The ground-state spin of V₁₄ as a sawtooth ring of 7 triangles

All 14 sites are V⁴⁺ (s = 1/2). H = Σ J Sᵢ·Sⱼ over 21 bonds (model values, cm⁻¹):
J = 100 on 1–3, 1–13, 3–5, 5–7, 7–9, 9–11, 11–13
J = 60 on 1–2, 1–14, 2–3, 3–4, 4–5, 5–6, 6–7, 7–8, 8–9, 9–10, 10–11, 11–12, 12–13, 13–14
Without diagonalizing, which total spin from 0 to 7 has the least energy E(S)? M is the total Sᶻ.

Bounds are rounded outwards (lower ones down, upper ones up). Differences and the percentage come from the printed bounds.

Lieb–Mattis fails on the loop 1–2–3–1, with its 3 antiferromagnetic bonds. A best collinear state turns 2, 5, 9, 13 down and frustrates 1–3, 1–14, 3–4, 6–7, 7–8, 10–11, 11–12, for an energy −385 + 2×115 = −155 and |M| = 3. Others tie with it at |M| = 0, 1 and 2.

S(A) sums the spins on the sites A, and a ⊗ b → c gives the sizes of two spins and of their sum. In a coupled state Sᵢ acts as gᵢS(A) (projection theorem), with g = 1 at first. Joining A to B adds the energy K times the product S(A)·S(B), where K = Σ J gᵢgⱼ over the bonds between them:
  Align S(1,4) to 1: g = 1/2.
  Align S(2,3) to 1: g = 1/2, inner bonds 60×0.25 = 15.
  Align S(5,8) to 1: g = 1/2.
  Align S(6,7) to 1: g = 1/2, inner bonds 60×0.25 = 15.
  Align S(9,12) to 1: g = 1/2.
  Align S(11,14) to 1: g = 1/2.
  S(9,12) with S₁₀, 1 ⊗ 1/2 → 1/2: product (0.75 − 2 − 0.75)/2 = −1, K = 60×(1/2) = 30, energy −30; g scales by (2 − 1)/0.75 = 4/3 and −1/3.
  S(1,4) with S(2,3), 1 ⊗ 1 → 0: product (0 − 2 − 2)/2 = −2, K = 2×60×(1/2)×(1/2) + 100×(1/2)×(1/2) = 55, energy −110.
  S(5,8) with S(6,7), 1 ⊗ 1 → 0: product (0 − 2 − 2)/2 = −2, K = 2×60×(1/2)×(1/2) + 100×(1/2)×(1/2) = 55, energy −110.
  S(9,10,12) with S₁₃, 1/2 ⊗ 1/2 → 1: product (2 − 0.75 − 0.75)/2 = 0.25, K = 60×(2/3) = 40, energy 10; g scales by 1/2 and 1/2.
  S(9,10,12,13) with S(11,14), 1 ⊗ 1 → 0: product (0 − 2 − 2)/2 = −2, K = 100×(1/3)×(1/2) + 60×(−1/6)×(1/2) + 60×(1/3)×(1/2) + 100×(1/2)×(1/2) + 60×(1/2)×(1/2) = 185/3, energy −370/3.
So min E ≤ 2×15 − 30 − 2×110 + 10 − 370/3 = −1000/3, with S = 0. A matrix-product state certifies E(0) ≤ −366.67. Any sector with a lower bound above that is out.

Split H − 180M into solvable pieces and their symmetry images, whose minima add up to a lower bound. M′ is a piece's own M:
  20 S₁·S(3,13) is least at 1/2 ⊗ 1 → 1/2: 20×(−1) = −20; likewise S₃·S(1,5), S₅·S(3,7), S₇·S(5,9), S₉·S(7,11), S₁₁·S(9,13) and S₁₃·S(1,11)
  30 S(1,2,3)² − 90M′ is least at spin 1/2: 30×0.75 − 90×(1/2) = −22.5 [7 images]
Bonds in several pieces get their full J: 60 + 2×20 = 100 on 1–3 (and bonds equivalent by symmetry). The pieces' fields total 2×90 = 180 on 1, 3, 5, 7, 9, 11, 13; 90 on 2, 4, 6, 8, 10, 12, 14. The field missing on single spins costs at most 7×90×(1/2) = 315. Subtract the squares' s(s+1) terms, 472.5. The sum is −7×20 − 7×22.5 − 315 − 472.5 = −1085, so at M = S, E(S) ≥ −1085 + 180S. That reaches −366.67 at S ≈ 3.99, and excludes S ≥ 4.

A moment bound minimizes ⟨H⟩ requiring only ⟨O†O⟩ ≥ 0 for spin polynomials O of a given degree (at degree 3, scalars and vectors on connected sites), and that S² acts as S(S+1) in the moments used. Optimality adds two facts about a sector's lowest state: ⟨[H, Sᵢ·Sⱼ×Sₖ]⟩ = 0, and ⟨[O, [H, O]]⟩ ≥ 0 for O = Σ c Sᵢ·Sⱼ. Certified bounds on E(S) (costs are for S = 0), with a dash where one wasn't run:
S | multiplets | degree 1 (10 moments, <0.1 s) ≥ | degree 2 (250, 0.3 s) ≥ | + optimality (250, 0.5 s) ≥ | + degree 3 (626, 1 s) ≥ | trial ≤
0 | 429 | −619.51 | −391.13 | −388.59 | −375.55 | −366.67
1 | 1001 | −619.51 | −391.50 | −388.73 | −375.15 | −364.86
2 | 1001 | −619.51 | −388.66 | −385.30 | −372.00 | −362.06
3 | 637 | −618.00 | −367.50 | −363.95 | – | –
The spins not listed are already excluded.

Degree 1 removes none; degree 2 removes none; optimality removes S = 3; degree 3 removes none. E(0) is enclosed to 8.88 cm⁻¹ (2.4% of 366.67). The bounds don't decide among S = 0, 1 and 2. The trial energy for S = 1 is 1.81 cm⁻¹ above that for 0, and E(1) is enclosed to 10.29.

Uncertified, symmetrized ⟨Sᵢ·Sⱼ⟩ at S = 0 in the last relaxation (trial state in brackets), for one bond of each symmetry class: −0.17 (−0.16) on 1–2, −0.33 (−0.33) on 1–3.